⁵⁶Ni in the f7/2–p3/2–f5/2–p1/2 shell model with a contact force

⁵⁶Ni is modelled as eight protons outside an inert ⁴⁸Ca core, in the finite basis of the orbits 0f7/2, 1p3/2, 0f5/2 and 1p1/2 at ε = 0, 3.5, 4.7 and 6 MeV. They interact only through the contact force −C b³ δ(r₁ − r₂), for oscillator orbitals of length b, with C = 50 MeV. Bound the ground-state energy E, the lowest of 12,022 levels.

Bounds are rounded outwards (lower ones down, upper ones up). Gaps come from the printed numbers, and each set of other percentages is rounded to sum to 100%, counting any unlisted rest.

Some diagonal elements of the interaction V, in MeV:
f7/2–f7/2, J = 0, 2, 4, 6: −2.43, −0.58, −0.28, −0.14
f7/2–p3/2, J = 2…5: −0.70, 0, −0.22, 0
f7/2–f5/2, J = 1…6: 0, −0.14, 0, −0.32, 0, −0.85
p3/2–p3/2, J = 0, 2: −1.80, −0.36
p3/2–f5/2, J = 1…4: 0, −0.12, 0, −0.39
f5/2–f5/2, J = 0, 2, 4: −1.82, −0.42, −0.17
Between J = 0 pairs in f7/2, p3/2, f5/2, p1/2, V ≈ [−2.43, −0.97, −2.11, −0.68; −0.97, −1.80, −0.84, −1.27; −2.11, −0.84, −1.82, −0.59; −0.68, −1.27, −0.59, −0.90].

Average over all determinants of (f7/2)⁸. Pair counts times means of the unrounded V are 28·(−0.3474) for f7/2–f7/2. With Σε = 0, this centroid gives E ≤ −9.72.

H is the sum over 28 pairs of V + (ε₁ + ε₂)/7, whose lowest eigenvalues are at least −4.563 (J = 0), −1.422 (J = 2), −0.751 (J = 0) and −0.737 (J = 4). So E ≥ 28·(−4.563) ≥ −127.77. By Yang's bound one pair state holds at most 8·14/(2·20) = 14/5 pairs, so filling the multiplets gives E ≥ (14/5)·(−4.563) + 14·(−1.422) + (14/5)·(−0.751) + (42/5)·(−0.737) ≥ −40.98.

Minimizing ⟨H⟩ over two-body density matrices that obey necessary conditions gives a lower bound. Coupled to good angular momentum, the matrix has 94 entries. D, Q and G require ⟨O†O⟩ ≥ 0 for O = aa, a†a† and a†a, and T1 and T2 require ⟨O†O + OO†⟩ ≥ 0 for a†a†a† and a†a†a, in blocks labelled by the rank of O. Where a row's optimum clearly violates a block not yet imposed, one is named.
conditions | blocks, largest size | E ≥ | gap | violated eigenvalue | time
D | 7, 8 | −127.738 | 2232% | G(1): −3.3 | 40 ms
DQ | 14, 8 | −127.417 | 2226% | G(1): −3.0 | 70 ms
DG | 15, 13 | −11.316 | 6.0% | Q(0): −0.010 | 0.1 s
DQG | 22, 13 | −11.308 | 5.8% | T2(9/2): −0.024 | 0.1 s
+T1 | 31, 28 | −11.241 | 4.6% | T2(7/2): −0.0098 | 0.4 s
+T2 | 41, 89 | −11.047 | 0.84% | – | 3 s
From above, Hartree–Fock (70 ms) gives −9.728, seniority 0 (20 states, 20 ms) gives −10.833 and diagonalization (12,022 states, 0.5 s) gives −11.003. So −11.047 ≤ E ≤ −11.003 MeV, with the lower bound from the +T2 row, whose own certificate isn't printed. Gaps to that upper bound are shares of 5.23 MeV, the depth of V's lowest eigenvalue.

In the trial state, the DQG certificate's squares make up its gap of 0.305 MeV (G 56%, D 41%, Q 3%). Of its 8 G blocks, these matter most. Listed, from unrounded values, are the lowest eigenvalue at the DQ optimum, the MeV lost if the block is dropped, its squares' value in the trial state, and the main transitions in its leading square.
block | eigenvalue | loss | value | transitions
(1) | −3.00 | 5.8 | 0.04 | 43% f5/2→f7/2, 23% f7/2→f7/2, 10% p1/2→p3/2
(3) | −3.00 | 0.48 | 0.07 | 41% f7/2→f7/2, 29% f5/2→f5/2, 11% p1/2→f5/2
(2) | −2.53 | 0.12 | 0.03 | 23% p1/2→f5/2, 20% p3/2→f5/2, 17% f5/2→p3/2
(5) | −3.00 | 0.051 | 0.03 | 55% f5/2→f7/2, 37% f7/2→f7/2, 6% f5/2→f5/2

The orbits' occupations (uncertified), and the number of pairs in the fullest J = 0 state, with I the total spin:
optimum | f7/2 | p3/2 | f5/2 | p1/2 | pairs | ⟨I²⟩
DQ | 4.00 | 1.34 | 2.13 | 0.52 | 28.00 | −522.7
DQG | 7.55 | 0.14 | 0.28 | 0.04 | 1.24 | 0.0
+T1 | 7.51 | 0.16 | 0.29 | 0.04 | 1.31 | 0.0
+T2 | 7.59 | 0.13 | 0.26 | 0.03 | 1.26 | 0.1
Hartree–Fock | 8.00 | 0 | 0 | 0 | 1.00 | 0
seniority 0 | 7.59 | 0.13 | 0.26 | 0.02 | 1.29 | 0
diagonalization | 7.60 | 0.12 | 0.25 | 0.02 | 1.25 | 0

Neighbouring nuclei, with the same H, have these two lower bounds and upper bound:
nucleus | DQG | +T2 | E ≤
⁵⁴Fe | −8.82 | −8.70 | −8.65
⁵⁵Co | −10.12 | −9.90 | −8.26
⁵⁶Ni | −11.31 | −11.05 | −11.00
⁵⁷Cu | −10.73 | −10.46 | −8.78
⁵⁸Zn | −10.07 | −9.81 | −9.74
Removing a proton from ⁵⁶Ni changes E by 1.10 to 2.79 MeV. E(⁵⁵Co) + E(⁵⁷Cu) − 2E(⁵⁶Ni) is between 1.64 and 5.06, so ⁵⁶Ni lies below its neighbours' mean.